A bulk donor with Rashba coupling, in a Zeeman field

In effective atomic units, H = ½p² + 0.6(σ_xp_y − σ_yp_x) − 0.2σ_z − 1/r, with Pauli matrices σ. Enclose E, the lowest level with J_z = L_z + σ_z/2 = 3/2 and even parity in z, in the 3D continuum.

Bounds, including intermediate ones, are rounded outwards (lower ones down, upper ones up). Gaps and percentages come from the printed numbers.

Without the attraction, H₀ has the lowest band ½p² − √((0.6p_y)² + (0.6p_x)² + 0.2²). At its minimum the spin makes an angle with the field whose cosine is 5/9, and the energy is E₀ = −0.6²/2 − 0.2²/0.72 = −53/225.

Absorbing the coupling into a matrix gauge field costs at most (0.36 + 0.36)/2, so the diamagnetic inequality gives E ≥ −0.5 − 0.36 − 0.2 = −1.06. Giving 0.23p² to the attraction puts its lowest level in this sector, n = 2, at −0.125/0.46. Then the band of H₀ − 0.23p² starts at −0.6²/1.08 − 0.54·0.2²/0.72 = −109/300. Together, E ≥ −0.6351. From above, the trial function r e^(−λr) with nℓ, m, spin = 2p, 1, ↑ has ⟨H⟩ = 0.5λ² − 0.5λ − 0.2, and λ = 0.5 gives E ≤ −0.325.

To prove E ≥ ε, show that H − ε has no negative eigenvalue. For a share t of the kinetic energy, write H − ε = [t(p² + λ²)/2 − 1/r] + W. The bracket is diagonal in the Sturmians, which are Coulomb functions with the common exponent λ and ⟨1/r⟩ = 1. Its entries are tλn − 1, with n = radial nodes + ℓ + 1, so only the first few are negative. If W ≥ 0, then W ≥ WP(PWP)⁻¹PW for any projector P (Aronszajn), and with P on a few Sturmians that leaves a finite matrix. For one function φ, with w = ⟨s, Wφ⟩ on each Sturmian s, the determinant changes sign, so that one negative eigenvalue is lifted, if ⟨φ, Wφ⟩ + Σw²/(tλn − 1) < 0. Sturmians left out of a table have w = 0.

Take t = 0.44, λ = 1 and ε = −0.573. Then the band of H₀ − 0.22p² starts at −0.6²/1.12 − 0.56·0.2²/0.72 ≥ −0.35254. That is at least ε + tλ²/2 = −0.353, so W ≥ 0. For the single Sturmian φ with nℓ, m, spin = 2p, 1, ↑,
  Wφ = [1.12/r + 0.073 + 0.6(σ_xp_y − σ_yp_x) − 0.2σ_z]φ.
The table has each operator's element between s and φ at λ = 1. By scaling, w is their sum with the weights 0.073, 0.6 and −0.2, plus 1.12 for s = φ.
s (nℓ, m, spin) | overlap | σ_xp_y − σ_yp_x | σ_z | w | tλn − 1 | w²/(tλn − 1)
2p, 1, ↑ | 2 | 0 | 2 | 0.8660 | −0.12 | −6.250
3p, 1, ↑ | −1 | 0 | −1 | 0.1270 | 0.32 | 0.05040
3d, 2, ↓ | 0 | −2 | 0 | −1.200 | 0.32 | 4.500
The last column and ⟨φ, Wφ⟩ = 0.8660 add up to −0.83 < 0. That lifts the bracket's only negative entry, so E ≥ −0.573.

A mixture φ = Σ c·s does better, at t = 0.3, λ = 1.2 and ε = −0.517. Then the band of H₀ − 0.15p² starts at −0.6²/1.4 − 0.7·0.2²/0.72 ≥ −0.29604. That covers ε + tλ²/2 = −0.301. With ⟨X⟩ for ⟨s, Xφ⟩ at λ = 1.2,
  w = ⟨s, Wφ⟩ = 0.84·n·c − 0.203⟨1⟩ + 0.6⟨σ_xp_y − σ_yp_x⟩ − 0.2⟨σ_z⟩.
s (nℓ, m, spin) | c | ⟨1⟩ | ⟨σ_xp_y − σ_yp_x⟩ | ⟨σ_z⟩ | w | tλn − 1 | w²/(tλn − 1)
2p, 1, ↑ | 15 | 29.167 | −14.000 | 29.167 | 5.046 | −0.28 | −90.94
3p, 1, ↑ | −5 | −25.00 | 4.899 | −25.00 | 0.4144 | 0.08 | 2.147
3d, 2, ↓ | 7 | 19.5412 | −30.7746 | −19.5412 | −0.8834 | 0.08 | 9.755
4p, 1, ↑ | 0 | 6.58808 | 4.42719 | 6.58808 | 0.001318 | 0.44 | 3.9e-6
4d, 2, ↓ | −2 | −13.8110 | 12.2474 | 13.8110 | 0.6699 | 0.44 | 1.020
4f, 1, ↑ | 1 | 3.333 | −5.422 | 3.333 | −1.236 | 0.44 | 3.472
5p, 1, ↑ | 0 | 0 | −2.191 | 0 | −1.315 | 0.8 | 2.162
5d, 2, ↓ | 0 | 3.1180 | 0.16903 | −3.1180 | 0.09206 | 0.8 | 0.011
5f, 1, ↑ | 0 | −1.179 | 1.789 | −1.179 | 1.549 | 0.8 | 2.999
5g, 2, ↓ | 0 | 0 | −2.928 | 0 | −1.757 | 0.8 | 3.859
Here Σ cw = 64.86 and the last column sums to −65.51. Their total is negative, so E ≥ −0.517.

Now P takes all Sturmians with n ≤ N. The upper bound is Rayleigh–Ritz's in the same shells, with its own λ, and both are checked in interval arithmetic.
N | functions | λ | t | lower | upper | gap/binding | seconds, given λ
2 | 1 | 1 | 0.44 | −0.573 | −0.32 | 0.92 | 0.01
3 | 3 | 0.95 | 0.407 | −0.521 | −0.494 | 0.098 | 0.01
4 | 6 | 1 | 0.378 | −0.5136 | −0.5055 | 0.029 | 0.01
6 | 15 | 1 | 0.375 | −0.510539 | −0.51028 | 9.4e-4 | 0.01
8 | 28 | 1 | 0.375 | −0.5104573 | −0.5104512 | 2.2e-5 | 0.01
11 | 55 | 1 | 0.37 | −0.510455401 | −0.510455387 | 5.1e-8 | 0.01
The binding energy obeys 0.274899831 ≤ E₀ − E ≤ 0.274899846, and relative gaps use its lower end. The earlier lower bounds fall short of the best upper one by 200% (diamagnetic inequality), 45% (shared kinetic energy), 23% (one-function projection) and 2.4% (mixture).

Perturbation theory from −1/8 adds −0.2 at first order, and −0.72 (ℓ = 2) at second order. Its total, −1.045, is below the best lower bound by 194% of the binding energy.

Keeping only the lowest angular momenta, at N = 8 and the same λ, with t searched afresh:
max ℓ | its weight in ψ at N = 11 (uncertified) | lower | upper
1 | 0.7219 | −0.567 | −0.32
2 | 0.2397 | −0.5198 | −0.499
3 | 0.0319 | −0.5131 | −0.5070
4 | 0.0055 | −0.51070 | −0.51007
5 | 9.2e-4 | −0.510517 | −0.510365

The best Ritz function's moments (uncertified), with the first trial's in brackets, are ⟨1/r⟩ ≈ 0.400 (0.250), ⟨r⟩ ≈ 3.00 (5.00), ⟨σ_xp_y − σ_yp_x⟩ ≈ −0.696 (0) and ⟨σ_z⟩ ≈ 0.509 (1.00).

Other levels, bounded the same way:
sector | level | lower | upper | level − E ≥ | ≤
J_z = 1/2, even in z | 1 | −0.91188 | −0.91187 | −0.40143 | −0.40141
J_z = −1/2, even in z | 1 | −0.73844 | −0.73843 | −0.22799 | −0.22797
J_z = −3/2, even in z | 1 | −0.46101 | −0.46098 | 0.04944 | 0.04948

Varying a factor on the coupling:
factor | E₀ | binding at least | at most
0.3 | −0.2 | 0.13788 | 0.13789
0.7 | −0.2 | 0.20729 | 0.20730
1 | −53/225 | 0.27489 | 0.27490
1.4 | −0.3811 | 0.33190 | 0.33191